Weighted Anderson clusters for a spin-(½, 1, ½, 1) Heisenberg strip with four sites, one triangle and one pendant spin per cell

Each cell n ∈ ℤ has spins aₙ, bₙ, cₙ and dₙ of lengths ½, 1, ½ and 1 (ħ = 1), and

H = Σₙ [aₙ·bₙ + aₙ·cₙ + bₙ·cₙ + cₙ·dₙ + cₙ·aₙ₊₁].

Bound the ground-state energy per cell, e, by sharing each coupling among its copies in a finite cluster, equally and then optimally.

Gaps come from the printed, rounded bounds.

If the translates of K add up to H, then e is at least K's lowest level. All bounds are verified and rounded outwards. On the consecutive sites a₁, b₁, c₁, d₁, a₂ (written a₁…a₂), equal shares give

K = a₁·b₁ + a₁·c₁ + b₁·c₁ + c₁·d₁ + c₁·a₂.

The sectors of K begin at −2 for total spin ½ (6 multiplets), −2.5 for 3/2 (7), −1.5 for 5/2 (4) and 2 for 7/2 (1). So e ≥ −2.5.

On a₁…b₂, equal shares give

K = (1/2) (a₁·b₁ + a₂·b₂) + a₁·c₁ + b₁·c₁ + c₁·d₁ + c₁·a₂.

The sectors of K begin at −2.434 for total spin ½ (13 multiplets), −2.331 for 3/2 (17), −2.055 for 5/2 (12), −1.515 for 7/2 (5) and 2 for 9/2 (1). The lowest is a root of 16λ³ + 56λ² + 37λ − 11. So e ≥ −2.434.

The lowest multiplet has ⟨a₁·b₁⟩ = −1.00 and ⟨a₂·b₂⟩ = −0.93. To first order, moving part of a positive coupling to a copy with a higher mean raises the level. Optimizing and rounding gives

K = 0.33 a₁·b₁ + 0.67 a₂·b₂ + a₁·c₁ + b₁·c₁ + c₁·d₁ + c₁·a₂.

The sectors of K begin at −2.423 for total spin ½, −2.417 for 3/2, −2.290 for 5/2, −1.523 for 7/2 and 2 for 9/2. So e ≥ −2.423.

Matrix-product states of bond dimension χ give e ≤ −2.352 (χ = 2), −2.377 (χ = 4), −2.385 (χ = 8), −2.386 (χ = 16) and −2.387 (χ = 32 to 48). For 10 of the 22 clusters tried, picked by their results, the table has the lower bound with equal shares, that level's total spin, and the bound with optimized shares. A gap is the distance to −2.387 as a fraction of |e| ≈ 2.387.

cluster | spins | states | equal shares | total spin | gap | optimized | gap | time
a₁…a₂ | 5 | 72 | −2.5 | 3/2 | 4.7% | −2.5 | 4.7% | 0.02 s
a₁…b₂ | 6 | 216 | −2.434 | ½ | 2.0% | −2.423 | 1.5% | 0.02 s
b₁…c₂ | 6 | 216 | −2.527 | 3/2 | 5.9% | −2.476 | 3.7% | 0.03 s
c₁…d₂ | 6 | 216 | −2.567 | ½ | 7.5% | −2.527 | 5.9% | 0.04 s
d₁…a₃ | 6 | 216 | −2.5 | degenerate | 4.7% | −2.5 | 4.7% | 0.01 s
a₁…c₂ | 7 | 432 | −2.605 | 1 | 9.1% | −2.406 | 0.80% | 0.05 s
a₁…d₂ | 8 | 1296 | −2.494 | 0 | 4.5% | −2.406 | 0.80% | 0.2 s
c₁…c₃ | 9 | 2592 | −2.621 | ½ | 9.8% | −2.405 | 0.75% | 0.2 s
a₁…b₃ | 10 | 7776 | −2.417 | ½ | 1.3% | −2.401 | 0.59% | 0.4 s
a₁…c₃ | 11 | 15552 | −2.531 | 0 | 6.0% | −2.400 | 0.54% | 1 s

So −2.400 ≤ e ≤ −2.387. The lower bound comes from the row a₁…c₃, whose shares are listed below. Optimized, a₁…c₂ already beats the −2.417 of ten spins with equal shares. The cluster c₁…d₂, which cuts a₁·c₁, b₁·c₁ on the left and c₂·a₃ on the right, leaves an optimized gap of 0.140, which is 3.9 times the 0.036 of a₁…b₂, which cuts c₀·a₁ on the left and a₂·c₂, b₂·c₂ on the right.

On a₁…c₃, the rounded shares below, listed from left to right, prove e ≥ −2.400. At the optimum, some state of the lowest level gives all copies of a term one mean. The means are uncertified.

term | copies' means at equal shares | new shares | common mean at the optimum | trial state
aₙ·bₙ | −1.00, −0.93, −0.87 | 0.14, 0.63, 0.23 | −0.948 | −0.946
aₙ·cₙ | 0.10, 0.13, 0.22 | 0.44, 0.47, 0.09 | 0.150 | 0.145
bₙ·cₙ | −0.41, −0.43, −1.00 | 0.53, 0.44, 0.03 | −0.550 | −0.542
cₙ·dₙ | −0.86, −0.86 | 0.6, 0.4 | −0.810 | −0.812
cₙ·aₙ₊₁ | −0.28, −0.26 | 0.64, 0.36 | −0.241 | −0.232

Periodic rings have the uncertified energies per cell −2.4046 for 2 cells (below [−2.400, −2.387]) and −2.3761 for 3 (above).

With coupling J on cₙ·aₙ₊₁, the cluster a₁…b₂ has these rounded best shares. The upper bounds use χ ≤ 16.

J | equal-share bound | shares of aₙ·bₙ | e ≥ | e ≤
0.25 | −2.2769 | 0.35, 0.65 | −2.2763 | −2.2672
0.5 | −2.317 | 0.35, 0.65 | −2.314 | −2.295
1.5 | −2.602 | 0.32, 0.68 | −2.578 | −2.525
2 | −2.815 | 0.3, 0.7 | −2.773 | −2.709